Bounding H² instead of H: four Pauli strings on two qubits

Each site has a spin ½ with Pauli matrices X, Y, Z, and a string is a product of these. Enclose the lowest eigenvalue E₀ of
  (a) H = −X₁ − Z₁ − X₁Z₂ + Z₁Z₂
  (b) H = −2X₁ + Z₁ − 2X₁Z₂ − 2Z₁Z₂
  (c) H = −2X₁ + Z₁ − X₁Z₂ − Z₁Z₂
  (d) H = −2X₁ + 4Z₁ + X₁Z₂ + 2Z₁Z₂

Bounds are rounded outwards (lower ones down, upper ones up). Percentages come from the rounded numbers as printed.

(a) A sum Σ aP of mutually anticommuting strings squares to Σ a², so it is at least −√(Σ a²). Splitting the terms into such groups,
  −X₁ − Z₁ ≥ −√(1 + 1) = −√2
  −X₁Z₂ + Z₁Z₂ ≥ −√(1 + 1) = −√2
and E₀ ≥ −2√2 ≥ −2.8285.

In H², only commuting pairs leave cross terms:
  2(−X₁)(−X₁Z₂) = 2Z₂
  2(−Z₁)(Z₁Z₂) = −2Z₂
So H² = 4.

Thus H² ≤ 4 and E₀ ≥ −2.

For an upper bound, take the state (unnormalized, with Z = 1 on ↑):
  |↑↑⟩ + |↓↑⟩ on sites 1 and 2, with ⟨X₁⟩ = ⟨X₁Z₂⟩ = 1, ⟨Z₁⟩ = ⟨Z₁Z₂⟩ = 0
This gives ⟨H⟩ = −1 − 1 = −2. The bounds meet, so E₀ = −2.

(b) Grouping the terms,
  −2X₁ + Z₁ ≥ −√(4 + 1) = −√5
  −2X₁Z₂ − 2Z₁Z₂ ≥ −√(4 + 4) = −2√2
and E₀ ≥ −2√2 − √5 ≥ −5.0645.

The cross terms are
  2(−2X₁)(−2X₁Z₂) = 8Z₂
  2(Z₁)(−2Z₁Z₂) = −4Z₂
So H² = 13 + 4Z₂.

Grouping again,
  4Z₂ ≤ 4
Thus H² ≤ 17 and E₀ ≥ −√17 ≥ −4.1232.

For an upper bound, take the state:
  4|↑↑⟩ + 3|↓↑⟩ on sites 1 and 2, with ⟨X₁⟩ = ⟨X₁Z₂⟩ = 24/25, ⟨Z₁⟩ = ⟨Z₁Z₂⟩ = 7/25
This gives ⟨H⟩ = −2·(24/25) + 7/25 − 2·(24/25) − 2·(7/25) = −4.12.

Hence −4.1232 ≤ E₀ ≤ −4.12, a gap of 0.078% of the trial energy's depth below the spectrum's mean (at 0). Numerically (uncertified) E₀ ≈ −4.12311, so the upper bound has all of the slack, but for rounding.

(c) Grouping the terms,
  −2X₁ + Z₁ ≥ −√(4 + 1) = −√5
  −X₁Z₂ − Z₁Z₂ ≥ −√(1 + 1) = −√2
and E₀ ≥ −√2 − √5 ≥ −3.6503.

The cross terms are
  2(−2X₁)(−X₁Z₂) = 4Z₂
  2(Z₁)(−Z₁Z₂) = −2Z₂
So H² = 7 + 2Z₂.

Grouping again,
  2Z₂ ≤ 2
Thus H² ≤ 9 and E₀ ≥ −3.

For an upper bound, take the state:
  |↑↑⟩ + |↓↑⟩ on sites 1 and 2, with ⟨X₁⟩ = ⟨X₁Z₂⟩ = 1, ⟨Z₁⟩ = ⟨Z₁Z₂⟩ = 0
This gives ⟨H⟩ = −2 − 1 = −3. The bounds meet, so E₀ = −3.

(d) Grouping the terms,
  −2X₁ + 4Z₁ ≥ −√(4 + 16) = −2√5
  X₁Z₂ + 2Z₁Z₂ ≥ −√(1 + 4) = −√5
and E₀ ≥ −3√5 ≥ −6.7083.

The cross terms are
  2(−2X₁)(X₁Z₂) = −4Z₂
  2(4Z₁)(2Z₁Z₂) = 16Z₂
So H² = 25 + 12Z₂.

Grouping again,
  12Z₂ ≤ 12
Thus H² ≤ 37 and E₀ ≥ −√37 ≥ −6.0828.

For an upper bound, start from the state with Z₁ = −1, Z₂ = 1. With c = cos θ and s = sin θ, U = exp(iθG/2) has U†PU = cP + i·sPG if P anticommutes with G. Apply U for
  G = Y₁, c₁ = 40/41, s₁ = 9/41
Only products of the fixed strings have nonzero means in the starting state, so ⟨X₁⟩ = ⟨X₁Z₂⟩ = s₁ = 9/41, ⟨Z₁⟩ = ⟨Z₁Z₂⟩ = −c₁ = −40/41. This gives ⟨H⟩ = −2·(9/41) + 4·(−40/41) + 9/41 + 2·(−40/41) = −249/41 ≤ −6.0731.

Hence −6.0828 ≤ E₀ ≤ −6.0731, a gap of 0.16% of the trial energy's depth below the spectrum's mean (at 0). Numerically E₀ ≈ −6.08276, so the upper bound has all of the slack, but for rounding.